Rydberg blockade on a king's graph with vacancies (19 atoms), at detuning Δ = 2

19 atoms sit on a square grid of spacing 1 (dots are empty):
  1  .  .  2  3
  4  .  .  5  6
  7  8  9 10 11
 12 13  . 14  .
 15 16 17 18 19
A radius of 1.6 blockades 39 pairs. No such pair may be doubly excited. In units of half the Rabi frequency, H = −Σ σˣᵢ − Δk on the allowed configurations, where k counts excited atoms and Δ = 2. Bound the lowest energy E₀.

Bounds, including those on Hψ/ψ, ⟨k⟩ and the cliques' levels, are rounded outwards (lower ones down, upper ones up). Widths come from the printed bounds.

Keeping the blockade only inside the cliques {1}, {2,3,5,6}, {4,7,8}, {9,10,14}, {11}, {12,13,15,16}, {17,18}, {19} enlarges the space, which can only lower the energy. Each clique is then a superatom whose drive grows as √size, with lowest level −(2 + √(4 + 4×4))/2 > −3.237, −(2 + √(4 + 4×3))/2 = −3, −(2 + √(4 + 4×2))/2 > −2.733 and −(2 + √(4 + 4×1))/2 > −2.415, so E₀ ≥ −2×3.237 − 2×3 − 2.733 − 3×2.415 = −22.452.

Off-diagonal elements are ≤ 0, so E₀ ≥ min Hψ/ψ for any ψ > 0 (Barta). The N(k) configurations with k excitations leave at most F(k) atoms free to be excited. Take ψ = 1.17ᵏ. Then Hψ/ψ (last column) is lowest for an excited set that leaves the most free:
k | N | such a set | its free atoms | F | −k/1.17 − 2k − 1.17F ≥
0 | 1 | {} | {1…19} | 19 | −22.23
1 | 19 | {1} | {2,3,5…19} | 17 | −22.75
2 | 132 | {1,19} | {2,3,5…13,15,16,17} | 14 | −22.09
3 | 423 | {1,7,15} | {2,3,5,6,9,10,11,14,17,18,19} | 11 | −21.44
4 | 659 | {1,15,17,19} | {2,3,5…11} | 9 | −21.95
5 | 499 | {1,7,15,17,19} | {2,3,5,6,9,10,11} | 7 | −22.47
6 | 191 | {1,7,9,15,17,19} | {2,3,6,11} | 4 | −21.81
7 | 34 | {1,7,9,11,15,17,19} | {2,3} | 2 | −22.33
8 | 2 | {1,2,7,9,11,15,17,19} | {} | 0 | −22.84
So this ψ gives E₀ ≥ −22.84. From above, ψ = 3.1ᵏ weights the rows by N×9.61ᵏ, mostly k = 5 (6.8%), k = 6 (25.1%), k = 7 (42.9%) and k = 8 (24.2%). The unrounded weights give ⟨k⟩ ≥ 6.824, so E₀ ≤ −(2 + 2/3.1)⟨k⟩ ≤ −18.05.

Now let ψ be any function of k. Barta gives E₀ ≥ −22.2 if every ratio r(k) = ψ(k+1)/ψ(k) has F(k)r(k) ≤ 22.2 − 2k − k/r(k−1). Rounding each down:
  r(0) = 22.2/19 → 1.168
  r(1) = (22.2 − 2 − 1/1.168)/17 → 1.137
  r(2) = (22.2 − 4 − 2/1.137)/14 → 1.174
  r(3) = (22.2 − 6 − 3/1.174)/11 → 1.24
  r(4) = (22.2 − 8 − 4/1.24)/9 → 1.219
  r(5) = (22.2 − 10 − 5/1.219)/7 → 1.156
  r(6) = (22.2 − 12 − 6/1.156)/4 → 1.252
  r(7) = (22.2 − 14 − 7/1.252)/2 → 1.304
and finally 22.2 − 16 − 8/1.304 ≈ 0.065 ≥ 0. This is a tridiagonal eigenproblem with squared off-diagonals (k+1)F(k) = 19, 34, 42, 44, 45, 42, 28, 16. Rayleigh's upper bound replaces F(k) by its mean (k+1)N(k+1)/N(k), giving 19, 2²×132/19 ≈ 27.8, 3²×423/132 ≈ 28.8, 4²×659/423 ≈ 24.9, 5²×499/659 ≈ 18.9, 6²×191/499 ≈ 13.8, 7²×34/191 ≈ 8.72, 8²×2/34 ≈ 3.76.

Barta's and Rayleigh's bounds, each optimized separately, with parameters counted after symmetry and widths relative to the 3.6965 that driving provably gains below −16:
  ψ(k), from the two tridiagonal eigenvalues (8 parameters): [−22.1901, −18.1318], 110%
  a factor per excited atom (18 parameters, 0.2 s): [−20.4424, −19.6927], 20%
  × a function of k (25 parameters, 0.3 s): [−20.0285, −19.6935], 9.1%
  × a factor per free atom (39 parameters, 1 s): [−19.7169, −19.6964], 0.55%
  × pair factors at distance 2 in the blockade graph (73 parameters, 6 s): [−19.7074, −19.6964], 0.30%
  eigenvector (all 1960 configurations): [−19.6966, −19.6965]

Eigenvectors also give E₀ ≥ −18.061 at Δ = 1.75 and −21.3881 at 2.25. By concavity in Δ, the ground state's ⟨k⟩ lies between 4(19.6965 − 18.061) = 6.542 and 4(21.3881 − 19.6965) = 6.7664.